Dicke model of 4 qubits with a direct dipole coupling

N = 4 qubits with Pauli matrices X, Y, Z couple to an untruncated mode through q = a + a† and y = ΣXᵢ/√N. In units of a's quantum,
H = a†a + ΣZᵢ + 0.4qy + 0.1y².
Enclose the ground energy E over all spin sectors, and ⟨q²⟩.

Bounds and percentage ranges are rounded outwards (lower ends down, upper ends up), and product states' energies are rounded up. Gaps and percentage errors come from the printed numbers.

With |A|² = A†A, a†a = |a − a†|²/4 + q²/4 − 1/2, so the commuting coordinates x = (q, y) have the potential xᵀKx/4, with K = [1, 0.8; 0.8, 0.4]. The qubits' splitting is Δ = 2. If their total spin were an oscillator (Holstein–Primakoff), the squared frequencies would be the eigenvalues of diag(1, 2)(K + diag(0, 2)), so z² − 5.8z + 3.52 = 0 and z ≈ 0.689, 5.11. The unrounded roots estimate E as (Σ√z − 3)/2 − 4 ≈ −3.95466. A product state with ⟨X⟩ = 0, and each mode in its best Gaussian state, gives E ≤ −3.90000. Ritz's method on 405 permutation-symmetric states about it gives E ≤ −3.95481, a gain of C ≈ 0.0548.

From below, subtract |A|²/4 for one operator A on each mode and each qubit, as if the ground state were a Gaussian in x.
For a: A = (a − a†) + 0.929q + 0.263y. Its commutator leaves (0.929 − 1)/2 = −0.0355.
For a qubit: A = −icY + 1.393(X − y/√4) + (0.368q + 1.506y)/√4. Its own X has the weight 1.393 + (1.506 − 1.393)/4 = 1.42125, so c = 2/1.42125 ≈ 1.407212 makes the commutator supply Z. In the sum over the group, Σ(X − y/√N)² = N − y² and its cross terms cancel, so the group costs 4(c² + 1.393²)/4 ≤ 3.9207.
Let W's rows be the linear forms in x that end each A. What is left of K is
K + diag(0, 1.393²) − WᵀW = [0.001535, 0.001465; 0.001465, 0.003244].
That is positive semidefinite, with the nonzero pivots 0.0015, 0.0018, so E ≥ −0.0355 − 3.9207 = −3.9562.

With more digits, and with parts of W left out:
restriction | lower bound | gap/C | time
no x in the mode's A (adiabatic) | −4.404 | 8.2 | 10 ms
W diagonal | −4.359 | 7.4 | 10 ms
no q in the qubits' A | −4.062 | 2.0 | 10 ms
no y in the mode's A | −3.978 | 0.42 | 10 ms
no restriction | −3.95515 | 0.0062 | 10 ms
The oscillator estimate is too high by 0.27% to 0.90% of C.

Re-optimized squares give H + 0.01q² ≥ −3.94375 and H − 0.01q² ≥ −3.96687. Subtracting E ≤ −3.95481 and dividing shows 1.106 ≤ ⟨q²⟩ ≤ 1.206 in the ground state, where a's vacuum has 1.

With one thing changed, and C taken afresh in each row:
change | product state's ⟨X⟩ | its energy | oscillator estimate | E | gap/C
mode–qubit couplings × 0.25 | 0 | −3.9000000 | −3.9074304 | [−3.9065451, −3.9065390] | 9.3e-4
× 0.5 | 0 | −3.900000 | −3.916238 | [−3.915644, −3.915616] | 0.0018
× 0.75 | 0 | −3.90000 | −3.93158 | [−3.93146, −3.93135] | 0.0035
× 1.5 | 0 | −3.9000 | −4.0362 | [−4.0373, −4.0343] | 0.022
× 2 | 0.466 | −3.929 | unstable | [−4.246, −4.206] | 0.14
each N × 4 | 0 | −15.900000 | −15.954658 | [−15.954779, −15.954696] | 0.0015
each N × 20 | 0 | −79.900000 | −79.954658 | [−79.954683, −79.954665] | 3.3e-4